Free energy of a four-state model with exclusions on the square lattice

Each site of the infinite square lattice is in one of the states a, b, c, d. Nearest neighbours may not form the pairs bd, cc, cd or dd, in either order. The states have activities (1, 3, 3, 1). Bound κ = lim Z^(1/N), where Z sums these weights on a rectangle of N sites with free boundaries. The free energy per site is −kT ln κ.

Bounds are rounded outwards (lower ones down, upper ones up). Gaps and percentages come from the printed numbers.

Let λₙ and μₙ be the growth factors of Z per row on an open strip and on a cylinder, with rows of n sites. Building Z column by column instead uses a matrix S that is symmetric, because the weights are mirror symmetric. Rayleigh's principle for S, with half of a strip as trial vector, gives κ^(n−m) ≥ λₙ/λₘ for odd m < n, and tr Sⁿ gives κⁿ ≤ μₙ for even n (Calkin–Wilf).

Each growth factor is the top eigenvalue of a transfer matrix T. Rows equivalent under spatial symmetry form one class. Entry (i, j) sums the weights of all rows of class j that can follow one of class i. Rows that are forbidden, or that nothing can follow, are left out.

Strip of 1, on a, b, c, d: T = [1 3 3 1; 1 3 3 0; 1 3 0 0; 1 0 0 0] has the characteristic factor x⁴ − 4x³ − 13x² + 3x + 9, so λ₁ ≈ 6.0318.
Strip of 2, on aa, ab, ac, ad, bb, bc: T = [1 6 6 2 9 18; 1 6 6 1 9 18; 1 6 3 1 9 9; 1 3 3 1 0 0; 1 6 6 0 9 18; 1 6 3 0 9 9] maps (42, 42, 31, 8, 42, 31) to (1432, 1424, 1052, 269, 1416, 1044), so 269/8 ≤ λ₂ ≤ 1432/42. Numerically, λ₂ ≈ 33.779. Closing it changes nothing, so μ₂ = λ₂.
Cylinder of 3, on aaa, aab, aac, aad, abb, abc, bbb, bbc: T = [1 9 9 3 27 54 27 81; 1 9 9 2 27 54 27 81; 1 9 6 2 27 36 27 54; 1 6 6 2 9 18 0 0; 1 9 9 1 27 54 27 81; 1 9 6 1 27 36 27 54; 1 9 9 0 27 54 27 81; 1 9 6 0 27 36 27 54] maps (5, 5, 4, 1, 5, 4, 5, 4) to (899, 898, 706, 178, 897, 705, 896, 704), so 704/4 ≤ μ₃ ≤ 899/5. Numerically, μ₃ ≈ 177.46.

Each eigenvalue lies between a Rayleigh quotient and the largest ratio (Tv)ᵢ/vᵢ of a positive vector (Collatz–Wielandt), and what follows uses those enclosures unrounded, or the exact values. The table takes the best m, and gives the least gap so far in ln κ over the estimated entropy, Δ ≈ 0.85 per site. The time at n = 5 includes finding μ₅.
n | m | κ ≥ | κ ≤ | gap/Δ | time
2 | 1 | 5.6001 | 5.8120 | 4.4% | <0.01 s
3 | 1 | 5.6285 | – | 3.8% | <0.01 s
4 | 3 | 5.6528 | 5.6614 | 0.18% | <0.01 s
5 | 3 | 5.6531 | – | 0.17% | 0.02 s
6 | 5 | 5.65331 | 5.65400 | 0.014% | 0.07 s
7 | 5 | 5.65331 | – | 0.014% | 0.07 s
8 | 7 | 5.653318 | 5.653387 | 0.0014% | 2 s
9 | 7 | 5.653318 | – | 0.0014% | 1 s

Parity matters here: λ₃/λ₂ = 5.6571 exceeds κ and μ₃^(1/3) = 5.620 is below κ.

Altogether 5.653318 ≤ κ ≤ 5.653387, so 1.732242 ≤ ln κ ≤ 1.732255. Averaging each interaction independently, like Pauling, gives κ ≈ 8 × (21/32)² = 3.4453, whose logarithm lies 58% of Δ below the lower bound.